Weighted clusters for the transverse-field Ising ferromagnet on the hyperhoneycomb lattice, J = (−1, −1), h = 2

Spins 1/2 with Pauli matrices X, Y, Z sit on the infinite hyperhoneycomb lattice (the three-coordinated net (10,3)-b). Its 3D cell has four sites (A1 to A4), and A2(0,1,0) is A2 shifted by (0,1,0) cells. Each cell's six bonds form two symmetry classes:
class 1, J₁ = −1: A1–A4, A2–A3 (making dimers)
class 2, J₂ = −1: A1–A2, A1–A2(0,1,0), A3–A4(0,0,−1), A3–A4(1,0,−1) (making chains)
H = Σ J ZᵢZⱼ − h Σ Xᵢ counts each bond once, with h = 2. Bound the ground-state energy per site, e.

Bounds are rounded outwards (lower ones down, upper ones up). Unless stated otherwise, gaps and percentages come from the printed numbers.

Let z₁, z₂ be the means of ⟨ZZ⟩ over each class and x that of ⟨X⟩ over the sites. Then e = −0.5 z₁ − z₂ − 2x. A site's X term anticommutes with its half of its bonds, of norm 1.5. Their squares add, so e ≥ −√(2² + 1.5²) ≥ −2.5000.

Any state bounds e from above. These repeat a unit along the given cell vectors, perhaps with commuting or disjoint gates on top, so that interval arithmetic can evaluate them on the infinite lattice.
optimized unit | repeated by | e ≤
four unentangled spins | (1,0,0) (0,1,0) (0,0,1) | −2.1666
four spins with 6 commuting gates exp(−iθSᶻSᶻ), one a bond, in local axes | (1,0,0) (0,1,0) (0,0,1) | −2.2052
one 16-site cluster | (2,1,−2) (1,1,0) (1,−1,0) | −2.1919
one 16-site cluster joined by four 4-site gates | (2,1,−2) (1,1,0) (1,−1,0) | −2.2105

For Anderson's cluster bound, spread one cell's total couplings, −2 for z₁, −4 for z₂ and −8 for x, over the matching terms in a cluster, to make an operator W. Averaged over its symmetry copies, ⟨W⟩ = 4e in the ground state, so e ≥ λ/4 for its lowest eigenvalue λ. The weights can be tuned, and other terms added with weights that cancel over equivalent places, since neither changes that average. These are six of 38 clusters tried with tuned weights, each the best trade-off of bound and simplicity in its size range, except V, picked as a weaker contrast:
I, a class-2 bond with three of its four neighbours: A1, A2, A3, A4, A1(0,−1,0)
II, a class-2 bond with its four neighbours and one further site: A1, A2, A3, A4, A1(0,−1,0), A2(0,1,0), A3(0,1,0)
III, A1 with its three neighbours and four further sites: A1, A4, A2, A2(0,1,0), A3, A3(0,1,0), A1(0,1,0), A1(0,−1,0)
IV, A1 with its three neighbours and six further sites: A1, A4, A2, A2(0,1,0), A3, A3(0,1,0), A3(0,0,1), A3(−1,0,1), A1(0,1,0), A1(0,−1,0)
V, a class-1 bond with its four neighbours and four further sites: A1, A4, A2, A2(0,1,0), A3(0,0,1), A3(−1,0,1), A1(0,1,0), A1(0,−1,0), A4(1,0,0), A4(−1,0,0)
VI, A1 with its three neighbours and eight further sites: A1, A4, A2, A2(0,1,0), A3, A3(0,1,0), A3(0,0,1), A3(−1,0,1), A1(0,1,0), A1(0,−1,0), A4(0,1,0), A4(0,−1,0)

The table has certified lower bounds on e, with the number of free weights in brackets. The gap is from a row's best bound to the best trial state's energy, relative to that energy's magnitude, 2.2105.
cluster | sites | bonds by class | equal weights | tuned weights | added pair terms | added three-site terms | gap | seconds
I | 5 | 2+2 | −2.4006 | −2.2881 (6) | −2.2771 (16) | −2.2768 (41) | 3.0% | 0.2
II | 7 | 3+3 | −2.3875 | −2.2628 (10) | −2.2522 (42) | −2.2517 (176) | 1.9% | 2
III | 8 | 3+4 | −2.3606 | −2.2552 (6) | −2.2478 (22) | −2.2475 (92) | 1.7% | 3
IV | 10 | 3+6 | −2.3396 | −2.2453 (8) | −2.2373 (32) | −2.2373 (131) | 1.2% | 22
V | 10 | 1+8 | −2.4330 | −2.2525 (3) | −2.2412 (8) | −2.2411 (22) | 1.4% | 1
VI | 12 | 5+6 | −2.3525 | −2.2415 (10) | −2.2324 (51) | not run | 0.99% | 17
On VI, tuned weights close 78% of the gap from −2.3525 and added pair terms 6.4%.

Number the sites of IV from 1 to 10. Each row's terms share its weight evenly.
for | terms | equal weight | mean in a ground state of that W | tuned weight
z₁ | 1–2 | −2/3 | 0.552 | −1.3
z₁ | 3–5, 4–6 | −4/3 | 0.461 | −0.7
z₂ | 1–3, 1–4 | −4/3 | 0.552 | −2.5
z₂ | 2–7, 2–8 | −4/3 | 0.461 | −0.7
z₂ | 3–10, 4–9 | −4/3 | 0.461 | −0.8
x | 1 | −0.8 | 0.650 | −2.9
x | 2 | −0.8 | 0.699 | −1.4
x | 3, 4 | −1.6 | 0.699 | −2.8
x | 5, 6 | −1.6 | 0.878 | −0.3
x | 7, 8 | −1.6 | 0.878 | −0.3
x | 9, 10 | −1.6 | 0.878 | −0.3
Equal weights let x be 0.650 on site 1 but 0.878 on the equivalent site 7. Tuning gives these two terms the weights −2.9 and −0.15, and both means become 0.804 in a mixture of the tuned W's lowest states. With these rounded weights, interval Cholesky factorization proves W ≥ −8.9829, so e ≥ −2.2458. The table's −2.2453 comes from a separate certificate, with the weights tuned to seven decimals.

That optimum still tells apart operators that the lattice makes equivalent. Added terms equalize the sets (a), (b) and (c) in turn, each the best of up to four tried, using eight of the 24 further free weights.
set | added terms | mean just before its turn | weight
(a) | Z₁Z₅, Z₁Z₆ | 0.315 | −0.197
(a) | Z₁Z₇, Z₁Z₈ | 0.315 | −0.137
(a) | Z₂Z₃, Z₂Z₄ | 0.337 | −0.259
(a) | Z₆Z₉, Z₅Z₁₀ | 0.445 | 0.593
(b) | Y₁Y₅, Y₁Y₆ | −0.031 | −0.058
(b) | Y₁Y₇, Y₁Y₈ | −0.036 | 0.086
(b) | Y₂Y₃, Y₂Y₄ | −0.033 | −0.225
(b) | Y₆Y₉, Y₅Y₁₀ | 0.007 | 0.197
(c) | Y₁Y₃, Y₁Y₄ | −0.173 | −0.041
(c) | Y₂Y₇, Y₂Y₈ | −0.141 | 0.272
(c) | Y₄Y₉, Y₃Y₁₀ | −0.178 | −0.231
The eleven earlier weights are now −1.009, −0.991, −2.585, −0.056, −1.359, −2.966, −0.895, −3.696, −0.169, −0.017, −0.257. With this rounding, W ≥ −8.9511, so e ≥ −2.2378, a gain of 0.008. With unrounded weights, the three steps bring 64%, 16% and 20% of the gain. The table's −2.2373 comes from a separate certificate, with all 32 free weights tuned to seven decimals.

The best lower bound is the table's entry for VI with added pair terms, whose certificate isn't printed. So −2.2324 ≤ e ≤ −2.2105, which is 0.0439 to 0.0658 below the unentangled state's −2.1666. Quantum Monte Carlo on 1024 sites at temperature 1/10 gives an uncertified −2.2118 ± 0.0004, 94% of the way from the lower bound to the upper.
uncertified mean | optimum of cluster VI | best trial state | difference × coefficient in e
z₁ | 0.4206 | 0.4586 | −0.0190
z₂ | 0.4201 | 0.4578 | −0.0377
x | 0.8010 | 0.7617 | 0.0786
The last column adds up to 0.0219, which is cluster VI's gap.

Retuning cluster IV, without added terms, at other values of h gives these bounds, beside its uncertified means:
h | e ≥ | z₁ | z₂ | x
0.5 | −1.5419 | 0.97 | 0.97 | 0.17
1 | −1.6701 | 0.88 | 0.88 | 0.35
1.5 | −1.8968 | 0.69 | 0.69 | 0.57
2.5 | −2.6772 | 0.28 | 0.28 | 0.91
3 | −3.1407 | 0.21 | 0.21 | 0.94
4 | −4.1011 | 0.14 | 0.14 | 0.97
Used as a trial state at another h, the original ground state has energy e + (−x)(h − 2), which can't be below that row's bound. Since e ≤ −2.2105, h = 3 gives x ≤ (−3.1407 + 2.2105)/(−1) ≤ 0.931 and h = 1.5 gives x ≥ (−1.8968 + 2.2105)/0.5 ≥ 0.627.